Lowest level of an octomino with free and attractive walls

A B ·
C D E
F G H

In the union of these 8 unit squares, a particle has the energy ∫|∇ψ|² + ∮αψ², so that ∂ψ/∂n + αψ = 0 on the boundary. Here α = −0.5 along the top of AB and the top of E; and α = 0 (free, or Neumann) on every other wall. Bound the lowest eigenvalue λ, in the continuum. Also bound s = ∫ψ² over the walls with α = −0.5, for the normalized ground state.

Bounds are rounded outwards (lower ones down, upper ones up). Gaps and the bounds on s come from the printed numbers.

A constant ψ gives λ ≤ (−0.5×3)/8 = −3/16. Along a straight run of squares, the energy per unit probability is at least the lowest level of an interval with the same length and end coefficients.

direction | runs | length | α at the ends | level ≥
along x | AB | 2 | 0, 0 | 0
along x | CDE, FGH | 3 | 0, 0 | 0
along y | ACF, BDG | 3 | −0.5, 0 | −0.2923
along y | EH | 2 | −0.5, 0 | −0.3599

No square's two runs are cheaper than E's, so slicing gives λ ≥ −0.3599.

From above, try a piecewise bilinear ψ with these corner values:

16 16 16  ·
10 10 10 11
 7  7  7  7
 6  6  6  6

Summed over A to H, ∫|∇ψ|² = (216 + 216 + 54 + 54 + 76 + 6 + 6 + 6)/6 = 317/3 and ∫ψ² = (6192 + 6192 + 2628 + 2628 + 2794 + 1524 + 1524 + 1524)/36 = 12503/18. The integral of ψ² is 1867/3 where α = −0.5. So λ ≤ −3699/12503 ≤ −0.2958.

Hersch's method gives each shared edge its own number p, and adds p∫ψ² over that edge to the energy on one side and −p∫ψ² on the other, which changes nothing in total. Each square then separates into intervals with these Robin coefficients at their ends (α at walls), and λ is at least the lowest square's level. The table gives each interval's two coefficients and its ground state, with rounded constants and coordinates measured within the square, and adds up the exact levels, each rounded down.

square | x ends: ground state | y ends: ground state | level ≥
A | (0, −0.009): cosh(0.0950x) | (0.425, −0.5): cosh(0.543y + 1.1) | −0.0091 − 0.2948 = −0.3039
B | (0.009, 0): cos(0.0947(1−x)) | (0.395, −0.5): cosh(0.560y + 0.88) | 0.0089 − 0.3133 = −0.3044
C | (0, −0.013): cosh(0.114x) | (0.26, −0.425): cosh(0.540y + 0.53) | −0.0131 − 0.2913 = −0.3044
D | (0.013, −0.077): cosh(0.258x + 0.050) | (0.276, −0.395): cosh(0.487y + 0.64) | −0.0665 − 0.2373 = −0.3038
E | (0.077, 0): cos(0.274(1−x)) | (0.293, −0.5): cosh(0.616y + 0.52) | 0.0750 − 0.3791 = −0.3041
F | (0, −0.02): cosh(0.142x) | (0, −0.26): cosh(0.533y) | −0.0202 − 0.2842 = −0.3044
G | (0.02, −0.02): exp(0.02x) | (0, −0.276): cosh(0.551y) | −0.0004 − 0.3034 = −0.3038
H | (0.02, 0): cos(0.141(1−x)) | (0, −0.293): cosh(0.569y) | 0.0198 − 0.3240 = −0.3042

Hence λ ≥ −0.3044, set by B, C and F. Subdividing tightens this. Each row below uses the optimal p on its grid for the lower bound, and Rayleigh–Ritz with piecewise biquadratic functions for the upper one. Graded parts grow as 1:3:5:… from both ends.

parts per side | numbers p | functions | lower | upper | gap/(−upper) | time
1 | 10 | 45 | −0.30401 | −0.30377 | 0.079% | 6 ms
2 equal | 52 | 153 | −0.303910 | −0.303817 | 0.031% | 10 ms
4 graded | 232 | 561 | −0.303858 | −0.303831 | 0.0089% | 20 ms
8 graded | 976 | 2145 | −0.3038414 | −0.3038346 | 0.0022% | 80 ms
16 graded | 4000 | 8385 | −0.3038369 | −0.3038350 | 0.00063% | 0.4 s

If α = −0.5 is changed to β, the old ground state shows that the new level is at most −0.3038350 + (β + 0.5)s.

β | lower | upper | hence
−0.75 | −0.59416 | −0.59415 | s ≤ 1.17
−0.55 | −0.35248 | −0.35247 | s ≤ 0.973
−0.45 | −0.25941 | −0.25940 | s ≥ 0.888
−0.25 | −0.11766 | −0.11765 | s ≥ 0.744

The best biquadratic trial state has s = 0.930, with 81.1% along the top of AB and 18.9% along the top of E.